Completing the square for H₆⁵⁺ as a piece of the diamond lattice

Nuclei 1–6, each of charge 1, are fixed at (0,2,1), (1,1,0), (1,3,2), (2,0,1), (2,2,3) and (3,1,2), in units of 1/√3. An electron in ℝ³, at distances r₁, …, r₆ from them, has H = −½Δ − 1/r₁ − … − 1/r₆ in atomic units. We bound its ground energy E from below by an inequality that holds point by point.

Bounds are rounded outwards (lower ones down, upper ones up). Gaps, and the percentages of them closed, come from the printed numbers.

For any real vector field F, ‖∇ψ + Fψ‖² ≥ 0 shows that E is at least the infimum of W = V + ½div F − ½|F|², V being H's potential. With unit vectors uᵢ pointing away from the nuclei, div uᵢ = 2/rᵢ. So F = u₁ + u₂ + u₃ + u₄ + u₅ + u₆ cancels V exactly, but reaches |F| = 6 far away and proves only E ≥ −18.

The point group D₃d makes all 6 sites equivalent. The distances are
site | to 1 | to 2 | to 3 | to 4 | to 5 | to 6
1 | 0 | 1 | 1 | 1.63 | 1.63 | 1.91

Keep those cusps but let F = Σ fᵢuᵢ weaken with tᵢ = rᵢ/(rᵢ + 1.2). Then V + ½div F = Σ [(fᵢ − Zᵢ)/rᵢ + ½uᵢ·∇fᵢ], Zᵢ being the charges. Tuning the coefficients, and then searching among round ones nearby, gives
f₁ = 1 − 1.8t₁ − 2.8t₁² + 1.6t₁(t₂+t₃) + 0.8t₁(t₄+t₅) − 0.7t₁t₆,
and the others by symmetry. Far away every t is 1, so Σ fᵢ = 6×0.5 = 3 and W = −4.5. At some nearer points, in floating point, with W from the two rounded columns before it:
point | all tᵢ | all fᵢ | V + ½div F | ½F² | W
centroid | 0.44 0.44 0.44 0.44 0.44 0.44 | 0.46 0.46 0.46 0.46 0.46 0.46 | −4.819 | 0.000 | −4.819
midway 1–2 | 0.29 0.29 0.51 0.51 0.59 0.59 | 0.75 0.75 0.24 0.24 0.27 0.27 | −4.260 | 0.344 | −4.604
midway 1–4 | 0.40 0.32 0.52 0.40 0.54 0.52 | 0.52 0.69 0.30 0.52 0.33 0.30 | −4.634 | 0.175 | −4.809
1.2 beyond 1, seen from the centroid | 0.50 0.62 0.62 0.69 0.69 0.72 | 0.69 0.37 0.37 0.25 0.25 0.30 | −1.766 | 2.257 | −4.023
At a nucleus W stays finite, but can depend on the direction of approach: −4.40 ± 0.36 at 1. The lowest value that a search finds is −4.883, at the distances 1.0, 1.1, 1.2, 1.0, 1.0, 1.2 from the nuclei. Points prove nothing between them, so interval arithmetic covers space, up to symmetry, with about 30000 boxes, and proves W ≥ −4.89 in all of them and beyond. Hence E ≥ −4.89.

W is concave in the coefficients, so tuning them is a convex problem. The proved floors below come from unrounded coefficients, tuned with a penalty on their size and a margin far away to spare boxes; the last column is the optimum without those, on sample points and uncertified. If ten million boxes give no proof, the penalty is raised, and the table counts only the last try. Gaps are measured from the top of −4.68484 ≤ E ≤ −4.68388, which 19 Sturmian shells give in 2.1 s.
terms in fᵢ | coefficients | E ≥ | gap/(−E) | boxes | time | optimum
tᵢ | 1 | −6.85 | 46% | 1000 | 0.2 s | −6.82
up to tᵢ² | 2 | −6.53 | 39% | 2000 | 0.1 s | −6.45
up to tᵢ⁴ | 4 | −5.29 | 13% | 20000 | 0.3 s | −5.28
up to tᵢ², tᵢtⱼ | 5 | −4.88 | 4.2% | 60000 | 0.6 s | −4.86
up to tᵢ³, tᵢtⱼ | 6 | −4.772 | 1.9% | 900000 | 4.2 s | −4.771
up to tᵢ⁴, tᵢtⱼ, tᵢ²tⱼ, tᵢtⱼ² | 13 | −4.717 | 0.71% | 3000000 | 13 s | −4.703

From the optimum −6.45, two more powers of tᵢ close 66% of the gap, and the products tᵢtⱼ instead close 90%. In the second row, 95% of the optimum's Lagrange multipliers sit within 0.06 of {1–6}, where W swings over −5.09 ± 1.36 with the direction. With the products that swing is ± 0.39. Leaving out one product and its symmetric partners lowers the optimum −4.86 to −5.06 for t₁t₂ (1 apart), but widens the fourth row's optimal gap by under a fifth for t₁t₄ (1.63 apart) or t₁t₆ (1.91 apart).